Testing a 2-RDM bound against second-order perturbation theory: 8 electrons in 7 orbitals of the molecule CC#CN with its C3–N bond stretched to 1.80 Å

The molecule C₃H₅N (SMILES CC#CN, with its heavy atoms numbered from the left), with its C3–N bond stretched from 1.35 to 1.80 Å. Bond lengths in Å: C2–C3 1.20; N–H9 1.01. We keep 8 electrons in 7 localized RHF/cc-pVDZ orbitals, and freeze the other 22. Filled in the mean field: 1 = σ(N–H9), 2 = sp(N), 3 = σ(C3–N), 4 = π(C2–C3). Empty: 5 = σ*(C3–N), 6 = π*(C2–C3), 7 = σ*(N–H9).

H = Σ h_pq E_pq + ½ Σ (pq|rs)(E_pq E_rs − δ_qr E_ps), where E_pq = a_p†a_q + b_p†b_q, and a and b annihilate up and down electrons. Our bounds are for this finite model, defined by these rounded integrals, with h_pq = h_qp, (pq|rs) = (qp|rs) = (rs|pq) and all others zero. Repulsion integrals under 12 were replaced by their mean field. All energies are in millihartree.
h11 = −3877, h22 = −3567, h33 = −3597, h44 = −2350, h55 = −3266, h66 = −2070, h77 = −2722, h12 = −174, h13 = −129, h14 = 4, h15 = 86, h16 = 14, h17 = −514, h23 = −134, h24 = −63, h25 = 64, h26 = −102, h27 = −15, h34 = −1, h35 = 354, h37 = −8, h46 = 359, h56 = −10, h57 = 4, h67 = −13
(11|11) = 781, (11|22) = 535, (11|33) = 424, (11|44) = 196, (11|55) = 469, (11|66) = 212, (11|77) = 678, (22|22) = 723, (22|33) = 459, (22|44) = 212, (22|55) = 512, (22|66) = 232, (22|77) = 498, (33|33) = 602, (33|44) = 331, (33|55) = 594, (33|66) = 366, (33|77) = 391, (44|44) = 487, (44|55) = 336, (44|66) = 488, (44|77) = 187, (55|55) = 633, (55|66) = 372, (55|77) = 432, (66|66) = 519, (66|77) = 201, (77|77) = 659
(12|12) = 39, (13|13) = 23, (15|15) = 29, (17|17) = 164, (23|23) = 27, (25|25) = 34, (27|27) = 29, (34|34) = 14, (35|35) = 179, (36|36) = 25, (37|37) = 15, (45|45) = 13, (46|46) = 134, (56|56) = 25, (57|57) = 21
(11|12) = 13, (11|16) = −14, (11|17) = 60, (11|25) = 18, (11|26) = 39, (11|27) = 28, (11|35) = −139, (11|37) = 25, (11|46) = −41, (22|12) = 42, (22|17) = 133, (22|23) = 25, (22|25) = −12, (22|26) = 57, (22|35) = −149, (22|37) = −13, (22|46) = −47, (22|57) = 28, (33|13) = 33, (33|15) = −31, (33|17) = 88, (33|23) = 22, (33|24) = 13, (33|25) = −29, (33|27) = −13, (33|46) = −100, (44|15) = −12, (44|17) = 18, (44|25) = −14, (44|26) = −22, (44|35) = 92, (55|13) = 25, (55|15) = −24, (55|17) = 116, (55|23) = 19, (55|25) = −24, (55|26) = 19, (55|35) = −30, (55|46) = −102, (66|15) = −14, (66|17) = 23, (66|25) = −16, (66|26) = −23, (66|35) = 103, (77|17) = 12, (77|26) = 35, (77|27) = 23, (77|35) = −125, (77|37) = 22, (77|46) = −37
(12|17) = 13, (12|27) = 24, (13|15) = −24, (13|17) = 17, (13|57) = −15, (15|37) = −13, (15|57) = 20, (17|26) = 15, (17|35) = −56, (17|37) = −13, (23|25) = −27, (24|46) = −12, (26|35) = −28, (34|36) = −17, (34|45) = 12, (34|56) = −17, (35|46) = −39, (36|45) = −15, (36|56) = 24, (37|57) = −15, (45|56) = −16

To see why a bound on the energy E of the lowest singlet is loose, we weaken the correlation. Let F = Σ ε_p n_p, where ε is the diagonal of the Fock matrix, and replace H by F + λ(H − F). Does the bound get the energy right to second order in λ, and which conditions make it do so? The variational 2-RDM (two-electron reduced density matrix) lower bound, or bootstrap, is a semidefinite program. Its unknowns are the one- and two-body moments (expectation values), and it minimizes ⟨H⟩ under conditions that the true state meets. The moments that it finds, the minimizer, need not be those of any state. They can be taken real, and averaged over spin rotations. We start with the sum rules ⟨N⟩ = 8, ⟨E_pq N⟩ = 8⟨E_pq⟩ and ⟨S²⟩ = 0, and with ⟨O†O⟩ ≥ 0 for every O that removes two electrons (the P condition), adds two (Q) or moves one (G). At each step we try further conditions, shortlist them by their results, and from that list keep the cheapest that gains at least three quarters as much as the best, as λ → 0 when we aim at weak coupling and otherwise at λ = 1.

For orbital 1, say, α1 = a1†a1, β1 = b1†b1, α1′ = 1 − α1, n1 = E11, m1 = 2 − n1, S1 is its spin, and z1, s1 and d1 project on zero, single and double occupation. A configuration lists the number of electrons in each orbital. The upper bound comes from a trial state, here the lowest singlet eigenvector, at −15843.050. Its main configurations, with their weights rounded down, are 2222000 93.6%, 2202200 2.3%, 2220020 2.1%, 0222002 0.67%, 2211110 0.33%, 1212101 0.21%. Numbers are computed in floating point unless they are called proved. Proved bounds are rounded outwards. Unproved energies and gains can be off by 1 in their last digit, as we round them so that they add up. Working uses the printed numbers, an expectation value given without working uses the unrounded moments, and a 0 may be a small number rounded.

The ε_p = h_pp + Σ_i [2(pp|ii) − (pi|pi)], summed over filled i, are −848, −498, −631, −399, 301, 367 and 578. The mean-field determinant has ⟨H⟩ = −15767.
Second-order perturbation theory lowers the energy by λ² times the sum over excitations of a squared matrix element divided by the rise in F. That is 179²/1864 ≈ 17.19 for 33→55, 134²/1532 ≈ 11.72 for 44→66, 164²/2852 ≈ 9.43 for 11→77, 4(13² − (−13)·(−56) + 56²)/2358 ≈ 4.37 for 13→57, 4(39² − (−39)·(−15) + 15²)/1698 ≈ 2.73 for 34→56, 4·28²/1797 ≈ 1.75 for 23→56, 34²/1598 ≈ 0.72 for 22→55, 4·15²/2291 ≈ 0.39 for 12→67 and 1.44 for the rest, which add up to 49.74.

At λ = 1, ½ and ¼, the lowest singlet's energy less the determinant's, divided by λ², is −76.050, −59.587 and −54.135. The gaps that P, Q and G leave, divided by λ², are 6.591, 3.840 and 3.201. Their limit as λ → 0 comes from another semidefinite program, for the first- and second-order changes in the moments, and is 2.804. It isn't zero, so P, Q and G get even the second-order energy wrong.

Step 1. We aim at weak coupling, and look at λ = ¼, with the lowest eigenvector there as the trial state. We show a few of the moments, rounded, in units of 10⁻⁵. We mostly pick ones that differ a lot from the trial state's, or that a test below depends on.
moment | meaning | trial state | minimizer
d7 | σ*(N–H9) doubly occupied | 26 | 31
z1 | σ(N–H9) empty | 25 | 29
m4n7 | holes in π(C2–C3) times electrons in σ*(N–H9) | 0 | 60
n6n7 | electrons in π*(C2–C3) times electrons in σ*(N–H9) | 1 | 56
S1·S5 | spin correlation of σ(N–H9) and σ*(C3–N) | 2 | 7
S5·S7 | spin correlation of σ*(C3–N) and σ*(N–H9) | −3 | −8
E53² | a pair from σ(C3–N) to σ*(C3–N) | −5293 | −5454
Against the trial state, the minimizer changes the terms of H that move no electrons by +0.203. Among the others, it saves most on moving a pair from σ(C3–N) to σ*(C3–N) (−0.072), then a pair from π(C2–C3) to π*(C2–C3) (−0.065), then a pair from σ(N–H9) to σ*(N–H9) (−0.057).
With K = n5 + n6 + n7 electrons excited, ⟨K(K − 1)⟩/⟨K⟩ would be 1 for double excitations alone. It is 1.00 in the trial state and 1.67 in the minimizer, whose excitations come in larger bunches.

To leading order, a double excitation's probability is the square of its amplitude, the moment that moves two electrons from given filled to given empty spin orbitals. So the sum of those squares, divided by half the number of excited electrons, should be at most 1 to that order. It is 0.998 in the trial state and 1.081 in the minimizer, which gets more amplitude than it pays for in excited electrons.

To find the numbered tests, we scan thousands of simple inequalities at the minimizer, and pick a few that it breaks, favouring short ones with a large estimated gain.

(1) The spin of σ*(N–H9) can't pair fully with σ(N–H9) and σ*(C3–N) at once. They have spin j ≤ 1, and its product with a spin ½ is at least −(j + 1)/2. So S7·(S1 + S5) ≥ −s7.
⟨s7 + S1·S7 + S5·S7⟩ = 12 + (−8) + (−8) = −4, which is impossible. The trial state gives 1.2.

(2) W = S1·S7 − S1·S5 vanishes unless σ(N–H9) has an unpaired electron. If only orbital 7 has one too, W ≥ −¾, and if only 5 has, W ≥ −¼. If both have, W is 0 in the quartet and ±½√3 in the doublets. So, rounding down, W ≥ −⅞ s1.
⟨⅞ s1 + S1·S7 − S1·S5⟩ = ⅞(11) + (−8) − 7 ≈ −5.4, which is impossible. The trial state gives 0.6.

Erdahl's T1 condition is ⟨O†O + OO†⟩ ≥ 0 for any sum O of products of three annihilators. The three-body terms cancel. T2 is like T1, but for products of a creator followed by two annihilators. T2′ extends T2 by letting each of its two squares add its own single annihilators, on any of the same orbitals, to O. Three sets in braces give the orbitals for each of O's three factors. Doublet or quartet limits O to that spin. We can ask that a few orbitals have a positive reduced density matrix, with only the electron numbers and spins that the other orbitals can complete. Its higher moments are new unknowns, shared with any other condition on those orbitals.
A condition's cost is its number of Lagrange multipliers: one for an equation or inequality, and r(r + 1)/2 for each spin block with r rows, which makes 3724 for P, Q and G.
Several candidates are chosen in advance, with each factor on all the filled or all the empty orbitals. They include two blocks of T2′ that we already expect, together, to get the second order right. To search for good orbitals for another condition, we estimate the gains of many choices at the λ that we look at, solve with up to three of the most promising, and list the best at that λ. Other candidates may just take the orbitals of a numbered test. In all we solve with 16 conditions, and list 13.
condition | cost | gap/λ² at 1 | at ½ | at ¼ | as λ → 0
(2) alone | 1 | 6.573 | 3.816 | 3.188 | 2.790
(1) for every choice of orbitals | 105 | 6.513 | 3.823 | 3.183 | 2.777
doublet T1 on {5,6}{2,3,4,6}{3,4,5,6} | 465 | 4.658 | 2.464 | 2.076 | 1.912
quartet T1 | 630 | 6.101 | 3.538 | 2.979 | 2.679
T1 on {1,2,3,4}{5,6,7}{5,6,7} | 744 | 5.627 | 2.725 | 2.165 | 1.885
T2 on {1,2,3,4}†{5,6,7}{5,6,7} | 744 | 6.591 | 3.840 | 3.201 | 2.804
density matrix of {2,3,4,6} | 902 | 5.088 | 2.276 | 1.727 | 1.449
T1 on {3,4}{2,5,6,7}{2,3,4,5,6,7} | 1312 | 4.271 | 2.212 | 1.835 | 1.662
T2′ on {1,2,3,4}†{5,6,7}{5,6,7} | 1353 | 4.713 | 1.382 | 0.648 | 0.218
T2′ on {5,6,7}†{1,2,3,4}{1,2,3,4} | 2124 | 5.318 | 1.657 | 0.856 | 0.430
T2′ on {3,4,5,6}†{3,4,5}{3,4,6} | 2380 | 4.872 | 2.562 | 2.082 | 1.825
T2 on {5,6,7}†{1,2,3,4}{5,6,7} | 3294 | 5.028 | 1.986 | 1.446 | 1.227
T2′ on {1,2,3,4}†{5,6,7}{5,6,7} plus T2′ on {5,6,7}†{1,2,3,4}{1,2,3,4} | 3477 | 4.375 | 1.235 | 0.499 | 0.000
The cheapest that gets the second order right, to these digits, is T2′ on {1,2,3,4}†{5,6,7}{5,6,7} plus T2′ on {5,6,7}†{1,2,3,4}{1,2,3,4}. We keep T2′ on {1,2,3,4}†{5,6,7}{5,6,7}.

Step 2. We aim at weak coupling, and look at λ = ¼, with the lowest eigenvector there as the trial state. The unit is now 10⁻⁶.
moment | meaning | trial state | minimizer
d7 | σ*(N–H9) doubly occupied | 262 | 275
n7 | electrons in σ*(N–H9) | 658 | 647
m4n7 | holes in π(C2–C3) times electrons in σ*(N–H9) | 1 | 536
n6n7 | electrons in π*(C2–C3) times electrons in σ*(N–H9) | 12 | 591
E72² | a pair from sp(N) to σ*(N–H9) | −7023 | −9054
⟨K(K − 1)⟩/⟨K⟩ is 1.74, against 1.00 in the trial state.

The ratio of squared amplitudes to excited pairs is now 0.998.

(3) The spin of σ(N–H9) can couple to σ*(N–H9) only while that holds one electron, and S1·S7 is −¾ in a singlet and ¼ in a triplet. So S1·S7 ≥ −¾ s7.
⟨¾ s7 + S1·S7⟩ = ¾(98) + (−84) = −10.5, which is impossible. The trial state gives 8.7.

(4) W = 3 S1·S7 − S3·S7 vanishes unless σ*(N–H9) has an unpaired electron. If only orbital 1 has one too, W ≥ −9/4, and if only 3 has, W ≥ −¼. If both have, W is ½ in the quartet and −½ ± ½√13 in the doublets. So, rounding down, W ≥ −(19/8) s7.
⟨(19/8) s7 + 3 S1·S7 − S3·S7⟩ = (19/8)(98) + 3(−84) − 61 ≈ −80, which is impossible. The trial state gives 20.6. Mixing in 80/100.6 ≈ 80% of the trial state would repair it, so alone it can close at most that much of the gap.

Braces limit O to some orbitals.
We solve with 13 conditions, and list 9.
condition | cost | gap/λ² at 1 | at ½ | at ¼ | as λ → 0
(4) alone | 1 | 4.713 | 1.368 | 0.629 | 0.217
(3) for every choice of orbitals | 42 | 4.713 | 1.380 | 0.632 | 0.184
T1 on {1,2,3,4}{5,6,7}{5,6,7} | 744 | 4.400 | 1.263 | 0.596 | 0.211
density matrix of {1,3,5,7} | 902 | 3.605 | 0.969 | 0.419 | 0.106
T1 on {1,2,3,4}{1,2,3,4}{5,6,7} | 1347 | 3.819 | 0.915 | 0.374 | 0.119
T2′ on {5,6,7}†{1,2,3,4}{1,2,3,4} | 2124 | 4.375 | 1.235 | 0.499 | 0.000
T1 on {1,2,3,5,6,7} | 2695 | 3.439 | 0.942 | 0.420 | 0.146
T2 on {1,3,5,7}†{1,2,3,5}{1,3,5,7} | 5098 | 3.733 | 1.036 | 0.461 | 0.144
T2′ on {1,2,3,4,5,6}†{3,4,5}{3,5,6} | 5322 | 3.413 | 1.031 | 0.493 | 0.179
The cheapest that gets the second order right, to these digits, is T2′ on {5,6,7}†{1,2,3,4}{1,2,3,4}. We keep T2′ on {5,6,7}†{1,2,3,4}{1,2,3,4}.

Step 3. We aim at full strength, and look at λ = 1. The unit is now 10⁻⁴.
moment | meaning | trial state | minimizer
m2n7 | holes in sp(N) times electrons in σ*(N–H9) | 18 | 126
m4n6 | holes in π(C2–C3) times electrons in π*(C2–C3) | 939 | 1010
m4n7 | holes in π(C2–C3) times electrons in σ*(N–H9) | 9 | 211
n6n7 | electrons in π*(C2–C3) times electrons in σ*(N–H9) | 12 | 243
E62E53 | electrons from sp(N) to π*(C2–C3) and from σ(C3–N) to σ*(C3–N) | 743 | 1030
Against the trial state, the minimizer changes the terms of H that move no electrons by +8.67. Among the others, it saves most on moving two electrons from sp(N) and σ(C3–N) to σ*(C3–N) and π*(C2–C3) (−1.61), then an electron from σ(C3–N) to σ*(C3–N) (−1.30), then two electrons from σ(C3–N) and π(C2–C3) to σ*(C3–N) and π*(C2–C3) (−1.27).
⟨K(K − 1)⟩/⟨K⟩ is 1.93, against 1.07 in the trial state.

(5) An odd number of electrons in σ(N–H9), sp(N) and σ*(N–H9) leaves a net spin. With Y = m1 + m2 − n7 − 1 and T = S1 − S2 + S7, Y + 2Tz is odd, so its square is at least 1, and averaging over rotations gives 3Y² + 4T² ≥ 3.
⟨Y²⟩ = ⟨1 − m1 − m2 + 3 n7 + 2 z1 + 2 z2 + 2 d7 + 2 m1m2 − 2 m1n7 − 2 m2n7⟩ = 10000 − 202 − 125 + 3(216) + 2(86) + 2(33) + 2(96) + 2(54) − 2(370) − 2(126) = 9867
⟨T²⟩ = ⟨¾ s1 + ¾ s2 + ¾ s7 − 2 S1·S2 + 2 S1·S7 − 2 S2·S7⟩ = ¾(30) + ¾(58) + ¾(23) − 2(0) + 2(−12) − 2(0) ≈ 59
⟨3Y² + 4T² − 3⟩ = 3(9867) + 4(59) − 30000 = −163, which is impossible. The trial state gives 108.

(6) X = n6 − m4, the electrons in π(C2–C3) and π*(C2–C3) less 2, takes integer values, so X² ≥ X.
⟨X⟩ = ⟨n6 − m4⟩ = 558 − 515 = 43
⟨X²⟩ = ⟨m4 + n6 + 2 z4 + 2 d6 − 2 m4n6⟩ = 515 + 558 + 2(237) + 2(251) − 2(1010) = 29
⟨½X(X − 1)⟩ = ½(29) − ½(43) = −7, which is impossible. The trial state gives 3.1. So alone it can close at most 7/10.1 ≈ 69% of the gap.

We solve with 10 conditions, and list 8.
condition | cost | gap/λ² at 1 | at ½ | at ¼ | as λ → 0
(6) alone | 1 | 4.356 | 1.220 | 0.494 | 0.000
(5) for every choice of orbitals | 105 | 4.304 | 1.205 | 0.486 | 0.000
T1 on {1,2,3,4}{5,6,7}{5,6,7} | 744 | 4.083 | 1.101 | 0.443 | 0.000
density matrix of {3,4,5,6} | 902 | 3.106 | 0.844 | 0.336 | 0.000
T1 on {1,2,3,4}{1,2,3,4}{5,6,7} | 1347 | 3.601 | 0.841 | 0.325 | 0.000
density matrices of {1,3,5,7} and {3,4,5,6} | 1804 | 1.928 | 0.437 | 0.160 | 0.000
T2 on {5,6,7}†{1,2,3,4}{5,6,7} | 3294 | 3.937 | 1.013 | 0.405 | 0.000
quartet T2 on {1,2,3,5,6}†{2,3,4,5,7}{1,3,4,5,6,7} | 5050 | 2.323 | 0.584 | 0.230 | 0.000
We keep the density matrices of {1,3,5,7} and {3,4,5,6}.

Step 4. We aim at full strength, and look at λ = 1.
moment | meaning | trial state | minimizer
m2n5 | holes in sp(N) times electrons in σ*(C3–N) | 72 | 123
m2n6 | holes in sp(N) times electrons in π*(C2–C3) | 27 | 113
m4n7 | holes in π(C2–C3) times electrons in σ*(N–H9) | 9 | 237
n6n7 | electrons in π*(C2–C3) times electrons in σ*(N–H9) | 12 | 266
E51E73 | electrons from σ(N–H9) to σ*(C3–N) and from σ(C3–N) to σ*(N–H9) | −24 | 28
Against the trial state, the minimizer changes the terms of H that move no electrons by +4.47. Among the others, it saves most on moving two electrons from σ(N–H9) and σ(C3–N) to σ*(C3–N) and σ*(N–H9) (−0.60), then an electron from sp(N) to π*(C2–C3) (−0.60), then a pair from σ(C3–N) to σ*(C3–N) (−0.57).
⟨K(K − 1)⟩/⟨K⟩ is 1.51, against 1.07 in the trial state.

(7) This tests the amplitude for moving two electrons from σ(N–H9) and σ*(N–H9) to σ*(C3–N) and π*(C2–C3) with the T1 operators u = a2a5a6 and v = a1a2a7, writing (u,v) for ⟨u†v + vu†⟩.
(u,u) = ⟨α2α5α6 + α2′α5′α6′⟩ = ⟨½ m2 − ¼ m2n5 − ¼ m2n6 + ¼ n5n6 + ⅓ S2·S5 + ⅓ S2·S6 + ⅓ S5·S6⟩ = ½(91) − ¼(123) − ¼(113) + ¼(99) + ⅓(−2) + ⅓(−25) + ⅓(−27) = −6.75, which is already impossible
(v,v) = ⟨α1α2α7 + α1′α2′α7′⟩ = ⟨½ n7 + ¼ m1m2 − ¼ m1n7 − ¼ m2n7 + ⅓ S1·S2 + ⅓ S1·S7 + ⅓ S2·S7⟩ = ½(206) + ¼(33) − ¼(340) − ¼(76) + ⅓(−4) + ⅓(−14) + ⅓(−1) ≈ 0.9
(u,v) = ⟨−a5†a6†a7a1⟩ = ⟨−⅙ E51E67 + ⅙ E61E57⟩ = −⅙(12) + ⅙(−3) = −2.5
For O = 3u + v, (O,O) = 9(−6.75) + 0.9 + 6(−2.5) ≈ −75, which is impossible. The trial state gives 99.

(8) An odd number of electrons in σ(N–H9), π*(C2–C3) and σ*(N–H9) leaves a net spin. With Y = m1 + n6 − n7 − 1 and T = S1 − S6 + S7, Y + 2Tz is odd, so 3Y² + 4T² ≥ 3.
⟨Y²⟩ = ⟨1 − m1 − n6 + 3 n7 + 2 z1 + 2 d6 + 2 d7 + 2 m1n6 − 2 m1n7 − 2 n6n7⟩ = 10000 − 190 − 527 + 3(206) + 2(77) + 2(232) + 2(87) + 2(185) − 2(340) − 2(266) = 9851
⟨T²⟩ = ⟨¾ s1 + ¾ s6 + ¾ s7 − 2 S1·S6 + 2 S1·S7 − 2 S6·S7⟩ = ¾(35) + ¾(63) + ¾(32) − 2(0) + 2(−14) − 2(9) = 51.5
⟨3Y² + 4T² − 3⟩ = 3(9851) + 4(51.5) − 30000 = −241, which is impossible. The trial state gives 176. So alone it can close at most 241/417 ≈ 58% of the gap.

We solve with 8 conditions, and list 7.
condition | cost | gap/λ² at 1 | at ½ | at ¼ | as λ → 0
(8) alone | 1 | 1.900 | 0.425 | 0.156 | 0.000
T1 on {2}{1,5}{6,7} | 46 | 1.908 | 0.424 | 0.157 | 0.000
density matrix of {2,3,4,6} | 902 | 1.722 | 0.360 | 0.123 | 0.000
T1 on {1,2,3,4}{1,2,3,4}{5,6,7} | 1347 | 1.831 | 0.407 | 0.147 | 0.000
T2 on {5,6,7}†{1,2,3,4}{5,6,7} | 3294 | 1.849 | 0.414 | 0.151 | 0.000
doublet T1 | 6328 | 1.265 | 0.245 | 0.076 | 0.000
T2′ on {1,2,3,6,7}†{1,3,6,7}{2,3,4,6,7} | 16513 | 1.690 | 0.362 | 0.130 | 0.000
We keep doublet T1.

At λ = 1 the gap is now 1.265, and the error in the second-order energy has gone from 2.804 to 0.000. Leaving out each addition in turn would lose 0.210, 0.098, 0.366 and 0.663 at λ = 1. For comparison, P, Q and G would leave 2.019 with all of T1 at a cost of 6958, or 0.167 with all of T2′ at a cost of 74781.

For the conditions that we kept, the Lagrange multipliers write H as a constant plus terms with nonnegative expectation values (a sum-of-squares certificate, too long to print). Rounding them and the trial state, checking in exact arithmetic and rounding the result outwards proves −15844.316 ≤ E ≤ −15843.050.
Evaluating the certificate in the trial state shows where the remaining gap is, rounded so as to add up: 0.005 in P, 0.175 in Q, 0.450 in G, 0.058 in T2′ on {1,2,3,4}†{5,6,7}{5,6,7}, 0.030 in T2′ on {5,6,7}†{1,2,3,4}{1,2,3,4}, 0.187 in the density matrices of {1,3,5,7} and {3,4,5,6} and 0.360 in doublet T1.